The one-dimensional soft-Coulomb model of H₄

Four electrons on a continuous line repel by w(r) = 1/√(r² + 1), in atomic units. Fixed nuclei of charges 1, 1, 1 and 1 at x = −4, 0, 2.5 and 4 attract each with v(x) = −1/√((x + 4)² + 1) − 1/√(x² + 1) − 1/√((x − 2.5)² + 1) − 1/√((x − 4)² + 1). E is the lowest triplet. Nuclear repulsion is not included.

Bounds, including those on v and orbital energies, are rounded outwards (lower ones down, upper ones up). Gaps come from the printed numbers.

Cutting the line at ±15 with Neumann conditions can only lower E, and v ≥ −0.290 outside. With one, two, three or four electrons out there, their repulsion dropped and the rest bounded as below, the energy is at least −3.992 − 0.290 = −4.282, −3.123 − 2 × 0.290 = −3.703, −1.843 − 3 × 0.290 = −2.713 or −4 × 0.290 = −1.160. So a lower bound for |x| < 15 holds on the whole line, up to −4.282.

At the nuclei, v(−4) = −1 − 1/√17 − 1/√43.25 − 1/√65 = −1.519, v(0) = −1/√17 − 1 − 1/√7.25 − 1/√17 = −1.856, v(2.5) = −1/√43.25 − 1/√7.25 − 1 − 1/√3.25 = −2.078 and v(4) = −1/√65 − 1/√17 − 1/√3.25 − 1 = −1.921. Inside the cuts, orbitals 1 to 5 have energies of at least −1.843, −1.528, −1.257, −1.112, −0.828. Dropping w gives E ≥ −2 × 1.843 − 1.528 − 1.257 = −6.471.

A preliminary trial state gives E ≤ −4.44. Bazley's inequality w ≥ P[P(w + c)⁻¹P]⁻¹P − c holds for any projection P and shift c > 0. If P keeps the orbital products with energy under the cutoff −4.44 + 6c, all others stay at or above −4.44, and a finite matrix gives the bound. Projected singly, the pairs in the orbitals (1,1,2,3), even or odd under exchange, would trade means for harmonic means:
pair | number | ⟨w⟩ | 1/⟨1/(w + 0.05)⟩ − 0.05
(1,1) even | 1 | 0.658 | 0.566
(1,2) odd | 1.5 | 0.483 − 0.117 ≈ 0.366 | 0.322
(1,2) even | 0.5 | 0.483 + 0.117 ≈ 0.600 | 0.486
(1,3) odd | 1.5 | 0.290 − 0.032 ≈ 0.258 | 0.211
(1,3) even | 0.5 | 0.290 + 0.032 ≈ 0.322 | 0.221
(2,3) odd | 1 | 0.339 − 0.064 ≈ 0.275 | 0.223
First order is about −6.471 + 0.658 + 1.5 × 0.366 + 0.5 × 0.600 + 1.5 × 0.258 + 0.5 × 0.322 + 0.275 ≈ −4.141. The cutoff −4.14 keeps 362 triplets and gives −4.467. The best trial state's main configurations in the first eight orbitals have these uncertified weights.
orbitals | energy | in that matrix's lowest state | in the best trial state
(1,1,2,3) | −2 × 1.843 − 1.528 − 1.257 = −6.471 | 0.5525 | 0.5470
(1,1,2,4) | −2 × 1.843 − 1.528 − 1.112 = −6.326 | 0.2279 | 0.2259
(1,2,3,4) | −1.843 − 1.528 − 1.257 − 1.112 = −5.740 | 0.0721 | 0.0752
(1,1,2,5) | −2 × 1.843 − 1.528 − 0.828 = −6.042 | 0.0576 | 0.0575
(1,1,3,5) | −2 × 1.843 − 1.257 − 0.828 = −5.771 | 0.0229 | 0.0241
(1,2,2,3) | −1.843 − 2 × 1.528 − 1.257 = −6.156 | 0.0103 | 0.0091
(1,2,4,5) | −1.843 − 1.528 − 1.112 − 0.828 = −5.311 | 0.0082 | 0.0090
all others | – | 0.0485 | 0.0522

Rayleigh–Ritz with walls at ±15 gives upper bounds, and gaps are relative to w's effect, 2.01.
c | cutoff | Neumann states | lower | upper | gap | time
0.05 | −4.14 | 362 | −4.467 | −4.455 | 0.60% | 0.15 s
0.2 | −3.24 | 1343 | −4.4609 | −4.4572 | 0.18% | 0.99 s
So −4.4609 ≤ E ≤ −4.4572. The trial state has ⟨Σw⟩ ≈ 1.82 and largest natural occupations 1.954, 1.000, 0.997, 0.041, with 1.01, 0.98, 0.96 and 1.05 electrons nearest to x = −4, 0, 2.5 and 4.

Moving the four nuclei gives:
spacings | nuclear repulsion | that plus E
3, 1.5, 0.5 | 2.6256 | [−2.5320, −2.5239]
3.5, 2, 1 | 2.0762 | [−2.7103, −2.7012]
4, 2.5, 1.5 | 1.68725 | [−2.7737, −2.7699]
4.5, 3, 2 | 1.4133 | [−2.7786, −2.7702]
5.5, 4, 3 | 1.0635 | [−2.7229, −2.7196]
So along this path the total has a local minimum between (3.5, 2, 1) and (5.5, 4, 3).